An electron in a hexagonal nanocrystal with 12 facets

In nm, the crystal is cut out by 2x − z ≤ 4 and 2x + z ≤ 5, with their images under rotations by 60° about z. Bound the lowest eigenvalue λ of the continuum −∇² with hard walls, and the confinement energy 38.1λ/m meV for an effective mass of m = 0.25 electron masses.

Bounds are rounded outwards (lower ones down, upper ones up). Gaps, percentages and energies in meV come from the printed bounds.

facet | copies | corners | area | distance from (0, 0, 1/2) | copies×area/distance
2x − z = 4 | 6 | (0, 0, −4), (9/4, 3√3/4, 1/2), (9/4, −3√3/4, 1/2) | 27√15/16 | 9√5/10 | 45√3/4
2x + z = 5 | 6 | (9/4, −3√3/4, 1/2), (9/4, 3√3/4, 1/2), (0, 0, 5) | 27√15/16 | 9√5/10 | 45√3/4

The volume is 243√3/16 + 243√3/16 = 243√3/8, and a ball of that volume has a lower level (Faber–Krahn), so λ ≥ 1.826. A trial state that is constant on scaled copies of the surface gives λ ≤ π²Σ(area/distance)/(3×volume) ≈ π²×38.971/(3×52.611), at most 2.437.

The section at height z has the area S = 8√3 + 4√3 z + √3 z²/2 for −4 ≤ z ≤ 1/2 and 25√3/2 − 5√3 z + √3 z²/2 for 1/2 ≤ z ≤ 5. By Faber–Krahn in the plane it costs at least V = (2.4048255…)²π/S, so the lowest level of −f″ + Vf is a lower bound. With each slab's least V, integrate −f″ + Vf = 1.7f downwards from f(5) = 0:

down to z | largest S | V ≥ | −f′/f
4.5 | 0.2165 | 83.9 | 9.07
4 | 0.8660 | 20.9 | 4.42
3.5 | 1.949 | 9.32 | 2.84
3 | 3.464 | 5.24 | 2.00
2.5 | 5.413 | 3.35 | 1.45
2 | 7.794 | 2.33 | 1.04
1.5 | 10.61 | 1.71 | 0.686
1 | 13.86 | 1.31 | 0.357
0.5 | 17.54 | 1.03 | 0.0020
0 | 17.54 | 1.03 | −0.353
−0.5 | 13.86 | 1.31 | −0.678
−1 | 10.61 | 1.71 | −1.02
−1.5 | 7.794 | 2.33 | −1.39
−2 | 5.413 | 3.35 | −1.71
−2.5 | 3.464 | 5.24 | −0.982
−3 | 1.949 | 9.32 | 2.11
−3.5 | 0.8660 | 20.9 | 4.34
−4 | 0.2165 | 83.9 | 9.07

With no node, λ ≥ 1.7. Among states even under x → −x and y → −y, Liu's Crouzeix–Raviart bound (10748 faces) puts the first two levels above 1.87 and 3.17. Given the second, Lehmann–Goerisch turns each Ritz upper bound into a lower one, here with polynomials on 78 tetrahedra:

degree | functions | lower | upper | gap/upper | time
2 | 96 | 1.94 | 2.09 | 7.2% | 20 ms
3 | 333 | 2.0297 | 2.0340 | 0.21% | 50 ms
4 | 800 | 2.03206 | 2.03284 | 0.038% | 0.1 s
6 | 2736 | 2.032544 | 2.032642 | 0.0048% | 0.7 s

With 2.032544 ≤ λ ≤ 2.032642, the energy is 309.759 to 309.775 meV, of which Faber–Krahn proves 90% and the slices 84%. The lowest level that is odd under x → −x lies in [4.3497, 4.3552], by the same method, so it is 353.11 to 353.98 meV higher.